Sums of squares for a spin-½ chain with XXX, ZZZ, XZ and ZX terms

Each site n ∈ ℤ has a spin ½, with Pauli matrices Xₙ, Yₙ, Zₙ, and

H = Σₙ [XₙXₙ₊₁Xₙ₊₂ − ZₙZₙ₊₁Zₙ₊₂ − XₙZₙ₊₁ − ZₙXₙ₊₁].

Bound the ground-state energy per site, e, by writing H as a constant plus squares.

Bounds are rounded outwards (lower ones down, upper ones up). Gaps come from the printed numbers.

Term by term, e ≥ −4. Anticommuting terms do better, with a term shared among its translates where that helps: (X₁X₂X₃ − Z₁Z₂Z₃ − 0.5X₁Z₂ − 0.5X₂Z₃)² = 2.5 and (−0.5Z₁X₂ − 0.5Z₂X₃)² = 0.5, so e ≥ −√2.5 − √0.5 ≥ −2.289.

A square A†A has a nonnegative mean, and a Pauli string's lies in [−1, 1]. Write ≃ for equality once summed over translates.
A = 2 − Z₁X₂ − Z₂X₃ + X₁X₂X₃ − Z₁Z₂Z₃ has A†A = 8 − 4Z₁X₂ − 4Z₂X₃ + 4X₁X₂X₃ − 4Z₁Z₂Z₃ ≃ 8 − 8Z₁X₂ + 4X₁X₂X₃ − 4Z₁Z₂Z₃.
B = 2 − X₁Z₂ − X₂Z₃ + X₁X₂X₃ − Z₁Z₂Z₃ has B†B = 8 − 4X₁Z₂ − 4X₂Z₃ + 4X₁X₂X₃ − 4Z₁Z₂Z₃ ≃ 8 − 8X₁Z₂ + 4X₁X₂X₃ − 4Z₁Z₂Z₃.
The summand of H is then ≃ 0.125 A†A + 0.125 B†B − 2, so e ≥ −2.

Matrix-product states of bond dimension χ give e ≤ −1.698 (χ = 2), −1.713 (χ = 4) and −1.716 (χ = 8 to 32). From its unrounded means, the best has ⟨A†A⟩ = 1.135 and ⟨B†B⟩ = 1.135. With their weights these contribute 0.142 + 0.142 = 0.284, which up to rounding is its excess over −2. The best product state found has −1.440, which puts the correlation energy at about 0.276. Gaps to −1.716 below are fractions of that.

A semidefinite program finds the best squares built from all strings, of limited length, in a window of sites, with leftover terms of H bounded by their size:

most factors | most sites spanned | window | strings | e ≥ | gap | time
1 | 1 | 4 | 13 | −4 | 828% | 0.01 s
1 | 1 | 12 | 37 | −4 | 828% | 0.02 s
2 | 2 | 4 | 40 | −2.182 | 169% | 0.02 s
2 | 2 | 10 | 112 | −2.142 | 154% | 0.3 s
2 | 3 | 6 | 100 | −1.814 | 36% | 0.2 s
3 | 3 | 4 | 112 | −1.957 | 87% | 0.1 s
3 | 3 | 6 | 208 | −1.756 | 14% | 2 s
2 | 3 | 10 | 184 | −1.804 | 32% | 2 s

So −1.756 ≤ e ≤ −1.716. The lower bound comes from the row (3, 3, 6), by a separate certificate that is not printed. The row (2, 3, 6) falls from −1.814 to −1.831 when the squares may not use ZₙXₙ₊₁ anywhere, −1.831 without XₙZₙ₊₁, −1.828 without Zₙ, −1.828 without Xₙ, −1.826 without ZₙYₙ₊₁, −1.826 without YₙXₙ₊₁, −1.826 without YₙZₙ₊₁ and −1.826 without XₙYₙ₊₁. Other strings, which it uses no more than these, were not tested.

uncertified mean | best row's optimum | trial state
XₙXₙ₊₁Xₙ₊₂ | −0.416 | −0.300
ZₙZₙ₊₁Zₙ₊₂ | 0.416 | 0.520
XₙZₙ₊₁ | 0.462 | 0.448
ZₙXₙ₊₁ | 0.462 | 0.448